Frustrating spins 1/2 and 1 on a 3×3 grid

Sites 1, 3, 7, 9 have spin s = 1; sites 2, 4, 5, 6, 8 have spin s = 1/2. H = Σ J Sᵢ·Sⱼ over 12 bonds:
J = 1 on 1–2, 1–4, 2–3, 3–6, 4–7, 6–9, 7–8, 8–9
J = −1 on 4–5, 5–8
J = x on 2–5, 5–6
As x rises from 0, bound the first point x* at which the ground state's total spin changes.

Bounds are rounded outwards (lower ones down, upper ones up), and the intercepts and slopes of the states' lines are rounded up. Percentages come from the printed bounds.

Write H = A + xB. For x ≤ 0, Lieb–Mattis applies to the sublattices {1,3,7,9} and {2,4,5,6,8}, of spins 4×1 = 4 and 5×1/2 = 5/2, so S = 3/2. Let E be the lowest energy with S = 3/2, and F that of the other 6 sectors. Certified diagonalization (<0.1 s) gives, at x = 0:
S | multiplets | energy ≥ | slope ⟨B⟩ ≤
1/2 | 102 | −5.622 | 0.318
3/2 | 148 | −6.281 | 0.392
5/2 | 128 | −5.779 | −0.090
7/2 | 76 | −4.203 | 0.022
9/2 | 31 | −2.042 | 0.203
The 2 sectors left out have energy ≥ 0.583.

Split B into solvable pieces, with S(…) summing spins:
  S₅·S(2,6) ≥ −(1/2)×(1 + 1) = −1
So B ≥ −1. By Weyl, F ≥ −5.779 − x while E's state at x = 0 gives E ≤ −6.28 + 0.392x, so x* ≥ 0.501/1.392 ≥ 0.359.

E and F are concave, so they lie above their chords and below their states' lines ⟨A⟩ + x⟨B⟩. The spin holds while one of E's lines is under F's chords, and has changed once one of F's lines is under E's chords. A coarse scan first finds the spin changed at x = 1, so start there.
x = 1: E ≥ −6.043 with line −5.962 − 0.079x, and F ≥ −6.175 (S = 5/2) with line −5.517 − 0.657x.
  −6.28 + 0.392x minus F's chord is −0.501 at 0 and 0.287 at 1, so x* ≥ 1×0.501/0.788 ≥ 0.63.
  −5.517 − 0.657x minus E's chord is 0.764 at 0 and −0.131 at 1, so x* ≤ 1×0.764/0.895 ≤ 0.86.
x = 0.7: E ≥ −6.061 with line −6.186 + 0.18x, and F ≥ −5.997 (S = 5/2) with line −5.631 − 0.521x.
  [0, 0.7] is safe: at worst, at 0.7, −6.060 < −5.997.
  −6.186 + 0.18x minus F's chord is −0.063 at 0.7 and 0.169 at 1, so x* ≥ 0.7 + 0.3×0.063/0.232 ≥ 0.781.
  −5.631 − 0.521x minus E's chord is 0.0653 at 0.7 and −0.109 at 1, so x* ≤ 0.7 + 0.3×0.0653/0.1743 ≤ 0.813.
x = 0.83: E ≥ −6.044 with line −6.113 + 0.085x, and F ≥ −6.069 (S = 5/2) with line −5.582 − 0.585x.
  −6.113 + 0.085x minus F's chord is −0.0565 at 0.7 and 0.02655 at 0.83, so x* ≥ 0.7 + 0.13×0.0565/0.08305 ≥ 0.7884.
  −5.582 − 0.585x minus E's chord is 0.0695 at 0.7 and −0.02355 at 0.83, so x* ≤ 0.7 + 0.13×0.0695/0.09305 ≤ 0.7971.
x = 0.795: E ≥ −6.0469 with line −6.1367 + 0.1131x, and F ≥ −6.0486 (S = 5/2) with line −5.5959 − 0.5692x.
  −6.1367 + 0.1131x minus F's chord is −0.06053 at 0.7 and 0.0018145 at 0.795, so x* ≥ 0.7 + 0.095×0.06053/0.0623445 ≥ 0.7922.
  −5.5959 − 0.5692x minus E's chord is 0.06666 at 0.7 and −0.001514 at 0.795, so x* ≤ 0.7 + 0.095×0.06666/0.068174 ≤ 0.7929.

So 0.7922 ≤ x* ≤ 0.7929. The width is 0.088% of the lower end, and Weyl's bound reached 45% of that end. To first order in x, S = 5/2 would cross at (−5.779 + 6.281)/(0.392 + 0.09) ≈ 1.04. Classical spins start to cant near 0.500. Further diagonalization finds a ground state with S = 5/2 at x = 0.795, 1, 1.5, 2, 3, 5 and 10.